Casimir inequalities for the spin-1 Heisenberg orthogonal-dimer chain

Each cell n ∈ ℤ has spins aₙ, bₙ, cₙ and dₙ of length 1 (ħ = 1), and

H = Σₙ [−4 (aₙ·bₙ + aₙ·cₙ + bₙ·dₙ + cₙ·dₙ) + 3 (bₙ·cₙ + dₙ·aₙ₊₁)].

Bound the ground-state energy per cell, e, in exact rationals by adding angular momenta.

Bounds and percentage ranges are rounded outwards (lower ends down, upper ends up). The gap and percentages come from the printed bounds.

Averaged over n, let x = ⟨aₙ·bₙ + aₙ·cₙ + bₙ·dₙ + cₙ·dₙ⟩/4, y = ⟨bₙ·cₙ⟩ and z = ⟨dₙ·aₙ₊₁⟩, so that e = −16x + 3y + 3z. A block here is two groups of spins, with one coupling inside each and one between them. The pairs in a group of total length A add up to [A(A + 1) − Σs(s + 1)]/2, and groups of lengths A ≥ B have a scalar product in [−B(A + 1), AB]. A block's lowest level, averaged over its images under the lattice's symmetries, is a linear inequality on the means, and a linear program combines these.

Single bonds give x ≤ 1, y ≥ −2 and z ≥ −2, so e ≥ −16 − 6 − 6 = −28.

Blocks of three spins:
- With b₁ + c₁ of length 0, 1 or 2, −2 a₁·(b₁ + c₁) + b₁·c₁ is at least 0 − 2 = −2, −2 − 1 = −3 or −4 + 1 = −3, so −4x + y ≥ −3 (the last optimum had −6).
Then e = −4x + 3(−4x + y) + 3z ≥ −4 − 9 − 6 = −19. An optimal point is x = 1, y = 1, z = −2. Such blocks of four, five or six gain nothing in x, y and z alone.

All two-group blocks of up to six among seven consecutive spins (ordered a₁, b₁, c₁, d₁, a₂, …), with 11 unknowns, stay at −19.

From above, take products of blocks in which two groups at full length are coupled to their least total spin. The projection theorem gives the moments, and a bond between blocks has their product. Periods of 1 and 2 cells were searched.
- Single spins, repeated every two cells: point a₁, b₁, c₁, d₁ up and a₂, b₂, c₂, d₂ down. Then x = 1, y = 1 and z = −1, so e ≤ −16.
- Pairs: nothing lower was found.
- Up to five spins: nothing lower was found.

Numerically, locally translation-invariant density matrices on 7 spins certify e ≥ −17.069 (1 s for the best cluster tried), and a matrix-product state of bond dimension 32 certifies e ≤ −16.758 (1 s). The gap between the rational bounds −19 and −16 is 3.00, about 18% of |e| ≈ 16.758. By the numerical bounds, the rational lower bound's own error is 64 to 75% of that gap.

The matrix-product state has x = 0.977, y = 1.000 and z = −1.375 (uncertified). Its excess over −19 is the sum of each inequality's slack times its multiplier:

inequality | slack | multiplier | product
x ≤ 1 | 0.023 | 4 | 0.092
−4x + y ≥ −3 | 0.092 | 3 | 0.276
z ≥ −2 | 0.625 | 3 | 1.875

These products, from the rounded means, add up to 2.243.

With coupling J on the y and z bonds, e = −16x + Jy + Jz. Other blocks then matter too:
- With b₁ + c₁ of length 0, 1 or 2, −a₁·(b₁ + c₁) + b₁·c₁ is at least 0 − 2 = −2, −1 − 1 = −2 or −2 + 1 = −1, so −2x + y ≥ −2.

J | optimal x, y, z | e ≥
0 to 4 | 1, 1, −2 | −16 − J
4 to 8 | 1/2, −1, −2 | −8 − 3J
8 to 16 | 0, −2, −2 | −4J